Lowest level of a dodecomino with free and attractive walls

· · A · · · ·
· · B C D · ·
· · E F G H I
J K L · · · ·

In the union of these 12 unit squares, a particle has the energy ∫|∇ψ|² + ∮αψ², so that ∂ψ/∂n + αψ = 0 on the boundary. Here α = −1 along the left of J, the top of JK and the right of L; and α = 0 (free, or Neumann) on every other wall. Bound the lowest eigenvalue λ, in the continuum. Then bound the probabilities of some well-occupied squares.

Bounds, including those on probabilities, are rounded outwards (lower ones down, upper ones up). Gaps and the probabilities' ranges come from the printed bounds.

A constant ψ gives λ ≤ (−1×4)/12 = −1/3. Along a straight run of squares, the energy per unit probability is at least the lowest level of an interval with the same length and end coefficients.

direction | runs | length | α at the ends | level ≥
along x | A | 1 | 0, 0 | 0
along x | BCD | 3 | 0, 0 | 0
along x | EFGHI | 5 | 0, 0 | 0
along x | JKL | 3 | −1, −1 | −1.1691
along y | ABEL | 4 | 0, 0 | 0
along y | CF, DG | 2 | 0, 0 | 0
along y | H, I | 1 | 0, 0 | 0
along y | J, K | 1 | −1, 0 | −1.4393

No square's two runs are cheaper than J's, so slicing gives λ ≥ −2.6084.

From above, try a piecewise bilinear ψ with these corner values:

 ·  ·  0  0  ·  ·  ·  ·
 ·  ·  0  0  0  0  ·  ·
 ·  ·  0  0  0  0  0  0
20  7  1  0  0  0  0  0
11  4  1  1  ·  ·  ·  ·

Summed over A to L, ∫|∇ψ|² = (0 + 0 + 0 + 0 + 4 + 0 + 0 + 0 + 0 + 852 + 144 + 4)/6 = 502/3 and ∫ψ² = (0 + 0 + 0 + 0 + 4 + 0 + 0 + 0 + 0 + 4386 + 450 + 22)/36 = 2431/18. The integral of ψ² is 1388/3 where α = −1. So λ ≤ −5316/2431 ≤ −2.186.

Hersch's method gives each shared edge its own number p, and adds p∫ψ² over that edge to the energy on one side and −p∫ψ² on the other, which changes nothing in total. Each square then separates into intervals with these Robin coefficients at their ends (α at walls), and λ is at least the lowest square's level. The table gives each interval's two coefficients and its ground state, with rounded constants and coordinates measured within the square, and adds up the exact levels, each rounded down.

square | x ends: ground state | y ends: ground state | level ≥
A | (0, 0): 1 | (−1.423, 0): cosh(1.56(1−y)) | −2.4202
B | (0, 0.409): cos(0.599x) | (−1.658, 1.423): cosh(1.67(1−y) + 1.3) | 0.3588 − 2.7802 = −2.4214
C | (−0.409, 1.311): sin(0.529(1−x) + 0.38) | (−1.525, 0): cosh(1.64(1−y)) | 0.2799 − 2.7009 = −2.4210
D | (−1.311, 0): cosh(1.46(1−x)) | (−0.263, 0): cosh(0.536(1−y)) | −2.1327 − 0.2878 = −2.4205
E | (0, 1.84): cos(1.05x) | (−1.872, 1.658): cosh(1.88(1−y) + 1.4) | 1.1058 − 3.5249 = −2.4191
F | (−1.84, 1.628): cosh(1.85(1−x) + 1.4) | (0, 1.525): cos(0.993y) | −3.4069 + 0.9868 = −2.4201
G | (−1.628, 1.549): cosh(1.63(1−x) + 1.8) | (0, 0.263): cos(0.491y) | −2.6610 + 0.2414 = −2.4196
H | (−1.549, 1.423): cosh(1.56(1−x) + 1.6) | (0, 0): 1 | −2.4185
I | (−1.423, 0): cosh(1.56(1−x)) | (0, 0): 1 | −2.4202
J | (−1, 1.058): sinh(0.991(1−x) + 1.7) | (0, −1): cosh(1.20y) | −0.9822 − 1.4393 = −2.4215
K | (−1.058, 1.615): sinh(0.990(1−x) + 0.71) | (0, −1): cosh(1.20y) | −0.9806 − 1.4393 = −2.4199
L | (−1.615, −1): cosh(1.88(1−x) − 0.59) | (0, 1.872): cos(1.06y) | −3.5374 + 1.1169 = −2.4205

Hence λ ≥ −2.4215, set by J. Subdividing tightens this. Each row below uses the optimal p on its grid for the lower bound, and Rayleigh–Ritz with piecewise biquadratic functions for the upper one. Graded parts grow as 1:3:5:… from both ends.

parts per side | numbers p | functions | lower | upper | gap/(−upper) | time
1 | 13 | 71 | −2.4212 | −2.4093 | 0.49% | 7 ms
2 equal | 74 | 237 | −2.4179 | −2.4132 | 0.19% | 20 ms
4 graded | 340 | 857 | −2.4155 | −2.4141 | 0.058% | 40 ms
8 graded | 1448 | 3249 | −2.41467 | −2.41433 | 0.014% | 0.1 s
16 graded | 5968 | 12641 | −2.414448 | −2.414365 | 0.0034% | 0.6 s

Add a potential ±v where the ground state has probability P. As a trial state it gives λ(±v) ≤ λ ± vP, so with λ ≤ −2.414365, Hersch's lower bounds on λ(+v) and λ(−v) confine P.

place | v | λ(+v) ≥ | λ(−v) ≥ | proved range of P | best trial state
J | 0.05 | −2.370143 | −2.458993 | 88.4% to 89.3% | 88.9%
K | 0.1 | −2.404419 | −2.424935 | 9.9% to 10.6% | 10.2%